Three charges, L = 1 with even parity: finding a lower bound with a short, complete proof

Particles 1 and 2 move with masses 1 and 2 and charges −1 and −1, around a fixed particle 3 of charge 4. The distances of 1 and 2 from 3 are a and b, and from each other u. Throughout, ∇² stands for Σ∇ᵢ²/mᵢ and ∇f·∇g for Σ∇ᵢf·∇ᵢg/mᵢ, summed over the moving particles. E is the lowest level with orbital angular momentum 1 and even parity. In units with ħ = 1, in which the Coulomb energy of unit charges at unit distance is 1,
  H = −∇²/2 + V, with V = −4/a − 4/b + 1/u.
A large variational calculation gives a computed E, which guides the searches but is not used in the proofs. The task is to prove a lower bound without a basis set, and to find an upper bound.

The configurations are |a − b| ≤ u ≤ a + b. The cosines of the triangle's angles at 1, 2 and 3 are c₁ = (a² + u² − b²)/(2au), c₂ = (b² + u² − a²)/(2bu) and c = (a² + b² − u²)/(2ab). The Cartesian coordinates x₁, y₁, x₂, y₂ are measured from 3. The lowest state with angular momentum 0 about the z axis is unique and has no nodes beyond those that its symmetry forces, so it is χ times a function of a, b and u, where χ = x₁y₂ − y₁x₂. As ∇²χ = 0, ∇²(χf) = χΔf, where Δf = ∇²f + 2∇χ·∇f/χ. Then
  |∇a|² = 1, |∇b|² = 1/2, |∇u|² = 3/2, ∇a·∇b = 0, ∇a·∇u = c₁, ∇b·∇u = c₂/2, Δa = 4/a, Δb = 2/b, Δu = 6/u.

The local energy of φ = χ exp(−S) is
  W = Hφ/φ = V + ΔS/2 − |∇S|²/2.
For any state ψ of this form, integration by parts gives ⟨ψ|H − W|ψ⟩ = ∫|∇ψ − ψ∇φ/φ|²/2 ≥ 0, so E ≥ inf W (Barta's inequality). Here S must be finite inside the region. It may have cusps, but no kink across a surface, which would add a delta function to W. To be checked by hand, the proof must be short, so allow at most 50 terms in the numerator of W minus a constant, as one fraction in a, b and u. Limits are for ε → 0⁺. Proved bounds are rounded outwards, the window comes from the printed bounds, and its percentage is rounded up.

A beam search adds simple terms to S one at a time, within that limit, with constants sized from the variational calculation. At each step it keeps up to three forms of S, judged by their gap to the computed E and the length of the numerator, and in all it tries about 100. The steps below retrace the start of the winning form, and show in hindsight that all but the last fall short of the final bound. Each new term is compared with others that are picked afterwards, from those that do clearly worse, or from the best few of those that are too long for the search.

Start with S = αa + βb, for which
  W = 2(α − 2)/a + (β − 4)/b + 1/u − α²/2 − β²/4.
A search over simple configurations finds a few that bound inf W from above.
  At a = ε, b = 0.5, u = 0.5 + ε (particle 1 at 3, in line on opposite sides of 3), εW tends to C₁ = 2α − 4, which must not be negative.
  At a = 1/ε, b = 0.5, u = 1/ε + 0.5 (particle 1 far away, in line on opposite sides of 3), W tends to W₁ = −α²/2 − β²/4 + 2β − 8.
So inf W ≤ W₁ + C₁ = −α²/2 − β²/4 + 2α + 2β − 12 = −6 − (α − 2)²/2 − (β − 4)²/4. Whatever the coefficients, that is at most −6.

Some candidates for a term γf, with all the coefficients optimized (computed):
  f | terms in the numerator | best γ | inf W
  u/(5 + a + b) | 66 | no gain (meaning under about 1% of what is left to gain)
  u² | 11 | no gain
  ab/(1 + a + b)² | 70 | no gain
  u²/(a + b) | 30 | no gain
  ab/(a + b) | 16 | 0.23 | −5.62
Another candidate within the limit, ab/(a + b + u), does better at this step. But the winning form has f = ab/(a + b), for which Δf = 2a/(b(a + b)) + 4b/(a(a + b)) − 3a/(a + b)² − 6b/(a + b)² + 3ab/(a + b)³, so that S = αa + βb + γab/(a + b).
The winning form has one more term, ln(2 + a + b), which raises inf W to about −5.45 (computed). But no short proof is found beyond this step, so stop here.
This step's optimum has α ≈ 1.80, β ≈ 3.77 and γ ≈ 0.230. To leave room to round the coefficients, aim for E ≥ −5.7.

Round the coefficients to fractions one at a time, optimizing the rest again. Repeat with larger denominators, and keep the shortest proof found. With S = 11a/6 + 19b/5 + ab/(5(a + b)),
  ∂S/∂a = 11/6 + b/(5(a + b)) − ab/(5(a + b)²) = (55a² + 110ab + 61b²)/(30(a + b)²)
  ∂S/∂b = 19/5 + a/(5(a + b)) − ab/(5(a + b)²) = (20a² + 38ab + 19b²)/(5(a + b)²)
  ∂S/∂u = 0
  ΔS = 22/(3a) + 38/(5b) + 2a/(5b(a + b)) + 4b/(5a(a + b)) − 3a/(5(a + b)²) − 6b/(5(a + b)²) + 3ab/(5(a + b)³)
Multiply W + 5.7 by D = 1800abu(a + b)⁴, which is positive, one part at a time:
  D(V + 5.7) = 1800a⁵b − 7200a⁵u + 7200a⁴b² − 36000a⁴bu + 10800a³b³ − 72000a³b²u + 7200a²b⁴ − 72000a²b³u + 1800ab⁵ − 36000ab⁴u − 7200b⁵u + 10260a⁵bu + 41040a⁴b²u + 61560a³b³u + 41040a²b⁴u + 10260ab⁵u
  DΔS/2 = 7200a⁵u + 34500a⁴bu + 67620a³b²u + 67320a²b³u + 34320ab⁴u + 7320b⁵u
  D|∇S|²/2 = abu(55a² + 110ab + 61b²)² + 18abu(20a² + 38ab + 19b²)²
    = 10225a⁵bu + 39460a⁴b²u + 58482a³b³u + 39412a²b⁴u + 10219ab⁵u
  N = D(W + 5.7) = 1800a⁵b + 7200a⁴b² − 1500a⁴bu + 10800a³b³ − 4380a³b²u + 7200a²b⁴ − 4680a²b³u + 1800ab⁵ − 1680ab⁴u + 120b⁵u + 35a⁵bu + 1580a⁴b²u + 3078a³b³u + 1628a²b⁴u + 41ab⁵u
Take out factors that can't be negative in any configuration:
  N = 60ab(25a³ + 73a²b + 78ab² + 28b³)(a + b − u) + 300a⁵b + 1320a⁴b² + 1740a³b³ + 840a²b⁴ + 120ab⁵ + 120b⁵u + 35a⁵bu + 1580a⁴b²u + 3078a³b³u + 1628a²b⁴u + 41ab⁵u
In the final forms, every term is a product of squares and of factors that are nonnegative in the allowed ranges, so W ≥ −5.7 everywhere, and E ≥ −5.7.

For an upper bound, try ψ = χP exp(−S), with S = αa + βb + γu and P a polynomial. With the parameters optimized (computed), a constant polynomial gives −5.217. Add up to three more terms, one at a time, for as long as each closes at least 5% of the gap to the computed E and leaves the working short.
For the first of them, eight candidates are tried. The best, and a few of those that do clearly worse, would give:
  a: −5.217
  ab: −5.217
  au: −5.217
  (a − b)²: −5.218
  u²: −5.217
Keep (a − b)².
The other seven are tried for the next term, and are listed in the same way:
  au: −5.2180
  bu: −5.2178
  u: −5.2185
Keep u.
The other six are tried for the next term, and are listed in the same way:
  au: −5.2185
  a: −5.2185
  b: −5.2187
  ab: −5.2185
  bu: −5.2186
Keep b.

Take S = 24a/13 + 37b/10 + u/13 and P = 48 + 4(a − b)² + 12u − 11b. By the variational principle E ≤ ⟨WP² + |∇P|²/2⟩/⟨P²⟩, where ⟨X⟩ is the mean of X with weight |χ|² exp(−2S). Here
  W = V + ΔS/2 − |∇S|²/2 = −4/(13a) − 3/(10b) + 16/(13u) − (346861 + 9600c₁ + 9620c₂)/67600
  P² = 2304 − 1056b + 1152u + 384a² − 768ab + 505b² − 264bu + 144u² − 88a²b + 96a²u + 176ab² − 192abu − 88b³ + 96b²u + 16a⁴ − 64a³b + 96a²b² − 64ab³ + 16b⁴
  |∇P|²/2 = 553/4 + 44a − 44b − 66c₂ + 48a² − 96ab + 96ac₁ − 48ac₂ + 48b² − 96bc₁ + 48bc₂
Put a = q + v, b = q + w and u = v + w. The volume element times |χ|² is proportional to qvw(q + v)(q + v + w)(q + w)(v + w), with q from 0 to ∞, v from 0 to ∞ and w from 0 to ∞. Every integrand is then a polynomial times an exponential, and ∫qⁿ exp(−kq) = n!/kⁿ⁺¹.
With the exact means, ⟨P²⟩ ≈ 3940.5 and ⟨WP² + |∇P|²/2⟩ ≈ −20564, which proves E ≤ −5.218.

Together, −5.7 ≤ E ≤ −5.218, a window of 0.482. The continuum for this symmetry starts at −4 (the symmetry rules out s orbitals), so the state is bound, and the window is at most 40% of its binding energy.